Moment bounds for a ligand-bridged pair of ions of spin 1/2 and 3/2, with a hole

The cluster has five orbitals and five electrons, with model parameters in eV:
- ion A: orbital d₁ at ε = −2; U = 4
- ligand L: orbital p at ε = −4; U = 4
- ion B: orbitals d₁, d₂ and d₃ at ε = −7.6; U = 4, J = 0.6
Each atom has Σ εᵢnᵢ + U Σ nᵢ↑nᵢ↓, plus Kanamori's (U − 5J/2)nᵢnⱼ − 2J Sᵢ·Sⱼ + J(c†ᵢ↑c†ᵢ↓cⱼ↓cⱼ↑ + h.c.) for each pair of its orbitals. The hopping −t Σσ (c†ᵢσ cⱼσ + h.c.) has t = 1.5 for A(d₁)–L(p) and B(d₁)–L(p).

E(S) is this finite model's lowest energy with total spin S, measured from −22.2 eV, the rounded minimum without hopping. Do high-degree operators on single atoms or bilinears between atoms give the better lower bound?

Bounds are rounded outwards (lower ones down, upper ones up, after a tiny safety margin that can shift even round values). Gaps and percentages come from the printed numbers, and those marked ≤ are rounded up.

Writing n(s) for n electrons with spin s, the interacting atoms have these lowest energies at and near their fillings:
- A: 0(0) at 0; 1(1/2) at −2; 2(0) at 0
- L: 0(0) at 0; 1(1/2) at −4; 2(0) at −4
- B: 2(0) at −11.8; 2(1) at −13; 3(1/2) at −14.4; 3(3/2) at −16.2; 4(0) at −13; 4(1) at −14.2

Without hopping, a lowest state has 1(1/2) on A, 1(1/2) on L and 3(3/2) on B, at −2 − 4 − 16.2. With it, numerical eigenvectors give E(1/2) ≤ −1.56714, E(3/2) ≤ −2.36983 and E(5/2) ≤ 0.0001. For certified lower bounds we minimize ⟨H⟩ over symmetric moments that make ⟨X†Y⟩ positive semidefinite for X and Y in one list for the whole cluster, in a state annihilated by Σnᵢ − 5, by the total Sᶻ − S and S⁺, and by operators that lead to an impossible sector. The list always has 1, c, c† and the bilinears within each atom.

One route adds the bilinears between atoms, which gives the D, Q and G conditions. The other makes each interacting atom's density matrix positive, and adds the spin-½ parts of its cubic operators c†cc and quintic ones c†c†ccc, with adjoints, in which just one orbital, a hopping one, appears an odd number of times. For example, with B's orbitals numbered in order, the commutator of c₁↑ with that atom's energy is −7.6c₁↑ + 4n₁↓c₁↑ + 2.2n₂↑c₁↑ + 2.8n₂↓c₁↑ − 0.6S⁻₂c₁↓ + 0.6c†₁↓c₂↓c₂↑ + 2.2n₃↑c₁↑ + 2.8n₃↓c₁↑ − 0.6S⁻₃c₁↓ + 0.6c†₁↓c₃↓c₃↑. Spin dressing adds Sᶻc↑ + S⁻c↓, with an ion's spin and another atom's hopping electron.

constraints | moments for each S | seconds | E(1/2) ≥ | E(3/2) ≥ | gap/|E(3/2)|
atomic density matrices | 97, 97 | 0.2 | −4.211 | −4.018 | 70%
those + cubic | 139, 139 | 0.4 | −2.550 | −2.4086 | 1.6%
those + cubic + quintic | 219, 219 | 1 | −2.541 | −2.4084 | 1.6%
DQG | 119, 119 | 0.2 | −1.675 | −2.36984 | ≤0.01%
DQG + atomic density matrices | 157, 157 | 0.3 | −1.672 | −2.36984 | ≤0.01%
both routes | 255, 255 | 1.0 | −1.6404 | −2.36984 | ≤0.01%
both + spin dressing | 384, 384 | 1.8 | −1.6250 | −2.36984 | ≤0.01%

For the quartet, which hopping takes down to −2.37 eV, DQG ends within 0.01 meV, while the atomic route leaves 38.57 meV. The trial states put the doublet 802.69 meV above the quartet, and the table proves at least 744.83 meV. These are some uncertified optimal moments for S = 3/2, each rounded on its own, where a hop is Σσ (c†c + h.c.).

mean of | first row | with cubic | DQG | last row | trial state, symmetrized
electrons in A(d₁) | 1.000 | 0.867 | 0.860 | 0.860 | 0.860
electrons in L(p) | 1.000 | 1.162 | 1.164 | 1.164 | 1.164
electrons in B(d₁) | 1.000 | 0.972 | 0.976 | 0.976 | 0.976
electrons in B(d₂) | 1.000 | 1.000 | 1.000 | 1.000 | 1.000
spin squared on A | 0.750 | 0.579 | 0.567 | 0.567 | 0.567
spin squared on B | 3.473 | 3.464 | 3.473 | 3.473 | 3.473
hop A(d₁)–L(p) | 1.555 | 1.439 | 1.435 | 1.435 | 1.435
hop L(p)–B(d₁) | 1.234 | 0.928 | 0.929 | 0.929 | 0.929
spin product of A and B | 0.190 | 0.339 | 0.397 | 0.397 | 0.397

Scaling every hopping changes the comparison as follows.

S | factor | E(S) ≤ | with cubic | gap | DQG | gap
1/2 | 0.25 | −0.0906 | −0.266 | 194% | −0.1255 | 39%
1/2 | 0.5 | −0.3724 | −0.886 | 138% | −0.4684 | 26%
1/2 | 2 | −5.2812 | −6.439 | 22% | −5.3298 | 0.92%
1/2 | 4 | −13.5223 | −14.708 | 8.8% | −13.5432 | 0.15%
3/2 | 0.25 | −0.21918 | −0.2279 | 4.0% | −0.21919 | ≤0.01%
3/2 | 0.5 | −0.77457 | −0.8001 | 3.3% | −0.77458 | ≤0.01%
3/2 | 2 | −6.20702 | −6.2363 | 0.47% | −6.20703 | ≤0.01%
3/2 | 4 | −14.44452 | −14.4594 | 0.10% | −14.44453 | ≤0.01%